Effective mass along ∇x from the ground state's density, in a hexagonal lattice with space group P3m1

In the infinite continuum, H = −∇² + (∇²√ρ)/√ρ has ground state √ρ, where

ρ = 1 + 0.08 C₁ − 0.2 C₂
C₁ = sin x − sin y − sin(x − y)
C₂ = sin(x + z) − sin(y − z) − sin(x − y − z)

The coordinates are the phases of the reciprocal basis vectors, in which ∇² = ∂x² + ∂x∂y + ∂y² + 1.5∂z². For small k along ∇x the lowest band is φ|k|². Bound φ = m/m*, which is also a mean-field condensate's superfluid fraction at this density.

Bounds are rounded outwards (lower ones down, upper ones up). Percentages come from the printed numbers.

For periodic u, the state √ρ exp(iκ(x + u)) has energy κ²J, where J = ⟨ρ|∇(x + u)|²⟩ is a mean over the cell. The best u is exact to order κ², so φ = min J. Subdividing the cell proves 0.19 ≤ ρ ≤ 1.81, so φ ≥ 0.19. By Cauchy–Schwarz, any conserved current also gives a lower bound. A uniform one gives φ ≥ 1/⟨1/ρ⟩ ≥ 0.91. At fixed x, ρ averages to 1 + 0.08 sin x, so the best u(x) gives the harmonic mean of that, φ ≤ 0.997.

Any u has a residual r = ∇·ρ∇(x + u), and correcting it would lower J by exactly ⟨r (−∇·ρ∇)⁻¹ r⟩. Replacing ρ there by its extremes puts the minimum between J − R/0.19 and J − R/1.81, where R = ⟨r (−∇²)⁻¹ r⟩. These 21 waves are needed, with −∇²f = tf:

wave | t | mean square
f₁ = cos x | 1 | 1/2
f₂ = cos y + cos(x − y) | 1 | 1
f₃ = cos(x + z) | 2.5 | 1/2
f₄ = cos(y − z) + cos(x − y − z) | 2.5 | 1
f₅ = sin x | 1 | 1/2
f₆ = sin y + sin(x − y) | 1 | 1
f₇ = sin z | 1.5 | 1/2
f₈ = sin(x − z) | 2.5 | 1/2
f₉ = sin(y + z) + sin(x − y + z) | 2.5 | 1
f₁₀ = sin(2x − y) + sin(x + y) | 3 | 1
f₁₁ = sin 2x | 4 | 1/2
f₁₂ = sin 2y + sin(2x − 2y) | 4 | 1
f₁₃ = sin(2x − y + z) + sin(x + y + z) | 4.5 | 1
f₁₄ = sin(2x − y − z) + sin(x + y − z) | 4.5 | 1
f₁₅ = cos(x − 2y) sin z | 4.5 | 1/4
f₁₆ = sin(2x + z) | 5.5 | 1/2
f₁₇ = sin(2y − z) + sin(2x − 2y − z) | 5.5 | 1
f₁₈ = sin(x − 2z) | 7 | 1/2
f₁₉ = sin(y + 2z) + sin(x − y + 2z) | 7 | 1
f₂₀ = sin(2x + 2z) | 10 | 1/2
f₂₁ = sin(2y − 2z) + sin(2x − 2y − 2z) | 10 | 1

∇x·∇C₁ = f₁ − 0.5 f₂ and ∇x·∇C₂ = f₃ − 0.5 f₄. So u = 0 has r = 0.08 f₁ − 0.04 f₂ − 0.2 f₃ + 0.1 f₄ and R = 0.08²×(1/2)/1 + 0.04²×1/1 + 0.2²×(1/2)/2.5 + 0.1²×1/2.5 ≈ 0.01680, giving 0.911 ≤ φ ≤ 0.991. Next vary u in f₁, f₂, f₃ and f₄.

−∇·(C₁∇f₁) = (1/4) f₆ − (3/4) f₁₀ + f₁₁
−∇·(C₂∇f₁) = (1/4) f₉ − (3/4) f₁₄ + f₁₆
−∇·(C₁∇f₂) = −(1/2) f₅ + (1/4) f₆ + (3/4) f₁₀ − f₁₂
−∇·(C₂∇f₂) = −(1/2) f₈ + (1/4) f₉ + (3/4) f₁₃ + (3/2) f₁₅ − f₁₇
−∇·(C₁∇f₃) = −(3/4) f₇ + f₉ − (3/2) f₁₃ + (7/4) f₁₆
−∇·(C₂∇f₃) = −(3/4) f₁₀ + (7/4) f₁₉ + (5/2) f₂₀
−∇·(C₁∇f₄) = −(3/2) f₇ − 2 f₈ + f₉ + (3/2) f₁₄ − 3 f₁₅ − (7/4) f₁₇
−∇·(C₂∇f₄) = (3/4) f₁₀ − (7/2) f₁₈ + (7/4) f₁₉ − (5/2) f₂₁

With coefficients c₁, c₂, c₃ and c₄, J = 1 − 0.08 c₁ + 0.08 c₂ + 0.2 c₃ − 0.2 c₄ + 0.5 c₁² + c₂² + 1.25 c₃² + 2.5 c₄². Near its minimum, u = 0.08 f₁ − 0.04 f₂ − 0.08 f₃ + 0.04 f₄ has J ≈ 0.98320 and
r = −0.0016 f₅ − 0.0008 f₆ + 0.0104 f₈ + 0.0052 f₉ + 0.0252 f₁₀ − 0.0064 f₁₁ − 0.0032 f₁₂ − 0.0156 f₁₃ − 0.0168 f₁₄ − 0.0024 f₁₅ + 0.0272 f₁₆ + 0.0136 f₁₇ − 0.028 f₁₈ − 0.014 f₁₉ − 0.04 f₂₀ − 0.02 f₂₁.
Then R ≈ 0.0006757 (its largest parts being 31% from f₁₀, 12% from f₂₀ and 10% from f₁₆), so 0.9796 ≤ φ ≤ 0.9829. The best u has the symmetry of ∇x·∇ρ, and all such waves up to a cutoff give:

symmetrized waves in u | J ≤ | φ ≥ | φ ≤ | width/(1 − φ) | time
14 with t ≤ 2.5 | 0.9832 | 0.9797 | 0.9829 | 18% | 1 ms
35 with t ≤ 5.5 | 0.9827 | 0.9814 | 0.9826 | 6.8% | 2 ms
81 with t ≤ 10 | 0.982427 | 0.982323 | 0.982416 | 0.53% | 2 ms
196 with t ≤ 19 | 0.982404 | 0.982383 | 0.982402 | 0.11% | 5 ms
443 with t ≤ 34 | 0.9823984 | 0.9823971 | 0.9823983 | 0.0068% | 15 ms

So 1.0179170 ≤ m*/m ≤ 1.0179184. Second order in ρ − 1 gives 1 − 0.01680, which is provably too high, by about 4.6% of 1 − φ. Along ∇z, φ lies in [0.9618, 0.9619], so that direction is heavier.

Changing the modulation gives:

ρ | second order | certified φ
1 + 0.04 C₁ − 0.1 C₂ | 0.9958 | [0.9957, 0.9958]
1 − 0.2 C₂ | 0.9880 | [0.9876, 0.9877]
1 + 0.08 C₁ | 0.9952 | [0.9951, 0.9952]